Bottom of the lowest band, from local energies, in a square lattice with plane group p4

A particle in the infinite continuum has H = −∇² + V, where

V = −2.5 C₁ − 2.5 C₂
C₁ = cos 2x + cos 2y
C₂ = cos(2x + y) + cos(x − 2y)

Lengths are in units of a/2π and energies of (2πħ/a)²/2m, for a square of side a. Reciprocal vectors G = (h, j) have integer entries, and |G|² = h² + j². Bound the least energy E₀, which is measured from V's mean.

Bounds are rounded outwards (lower ones down, upper ones up). Percentages come from the printed numbers.

Term by term, V ≥ v = −(2.5×2 + 2.5×2) = −10. To improve on E₀ ≥ −10, write H = (∇ + ∇S)†·(∇ + ∇S) + ε, with S real and periodic. Here ε = V + ∇²S − |∇S|² is the local energy of exp(−S). The first term is nonnegative and annihilates exp(−S), so min ε ≤ E₀ ≤ max ε (Barta).

Build S from C₁ and C₂. Each symmetrized wave C below has −∇²C = tC, so its coefficient in ∇Cᵢ·∇Cⱼ is that in CᵢCⱼ times (tᵢ + tⱼ − t)/2.

wave | t | size at most
C₁ | 4 | 2
C₂ | 5 | 2
C₃ = cos x + cos y | 1 | 2
C₄ = cos(2x − y) + cos(x + 2y) | 5 | 2
C₅ = cos 2x cos 2y | 8 | 1
C₆ = cos(3x − y) + cos(x + 3y) | 10 | 2
C₇ = cos(3x − 2y) + cos(2x + 3y) | 13 | 2
C₈ = cos 4x + cos 4y | 16 | 2
C₉ = cos(4x + y) + cos(x − 4y) | 17 | 2
C₁₀ = cos(4x + 2y) + cos(2x − 4y) | 20 | 2

C₁² = 1 + 2 C₅ + (1/2) C₈, so |∇C₁|² = 4 − 2 C₈
C₁C₂ = (1/2) C₃ + (1/2) C₄ + (1/2) C₇ + (1/2) C₉, so ∇C₁·∇C₂ = 2 C₃ + C₄ − C₇ − 2 C₉
C₂² = 1 + C₆ + (1/2) C₁₀, so |∇C₂|² = 5 − (5/2) C₁₀

For S = s₁C₁ + s₂C₂, ε has mean −4 s₁² − 5 s₂², and its terms include C₁ times −2.5 − 4 s₁ and C₂ times −2.5 − 5 s₂.

The coefficients −0.625 and −0.5 would make ∇²S cancel V. Tuned for a term-by-term estimate, S = −0.5 C₂ gives
ε = −1.25 − 2.5 C₁ + 0.625 C₁₀.
The waves add up to at most 6.250 in size, so E₀ ≥ −7.50.

Tuned for the true minimum, S = −0.48 C₁ − 0.18 C₂ gives
ε = −1.0836 − 0.58 C₁ − 1.6 C₂ − 0.3456 C₃ − 0.1728 C₄ + 0.1728 C₇ + 0.4608 C₈ + 0.3456 C₉ + 0.081 C₁₀.
Subdivision proves −4.78 ≤ ε ≤ 3.1 everywhere.

Since min ε is concave in S, it can be maximized numerically, and then proved by subdivision. The listed waves join S in order of their terms' sizes in the last ε above. The shortfall is measured from the upper end of −3.92443 ≤ E₀ ≤ −3.92442, which Ritz's method and a Schur complement give in 448 fully symmetric functions (the ground state is positive, so it has that symmetry).

waves in S | rounded coefficients of C₁, C₂ | E₀ ≥ | relative shortfall | time
C₁ and C₂ | −0.48, −0.18 | −4.78 | 22% | 50 ms
+ C₃, C₈ | −0.51, −0.19 | −4.32 | 10% | 53 ms
+ C₄, C₇, C₉ | −0.28, −0.22 | −4.12 | 5.0% | 92 ms
+ C₅, C₆, C₁₀ | −0.31, −0.23 | −4.09 | 4.2% | 0.1 s
+ 10 more from the previous row's ε | −0.22, −0.25 | −3.9267 | 0.058% | 1.7 s

The dual of the first row minimizes the energy over densities subject only to the uncertainty relation ⟨−∇²⟩ ≥ 4 ⟨C₁⟩²/⟨4 − 2 C₈⟩ and those for other mixtures of C₁ and C₂. These means are uncertified:

mean of | relaxed density | ground state
C₁ | 1.4 | 1.4
C₂ | 1.3 | 1.3
−∇² | 1.9 | 2.7

Second-order perturbation theory gives −2.5²×1/4 − 2.5²×1/5 ≈ −2.813, which is provably too high, by about 28% of |E₀|.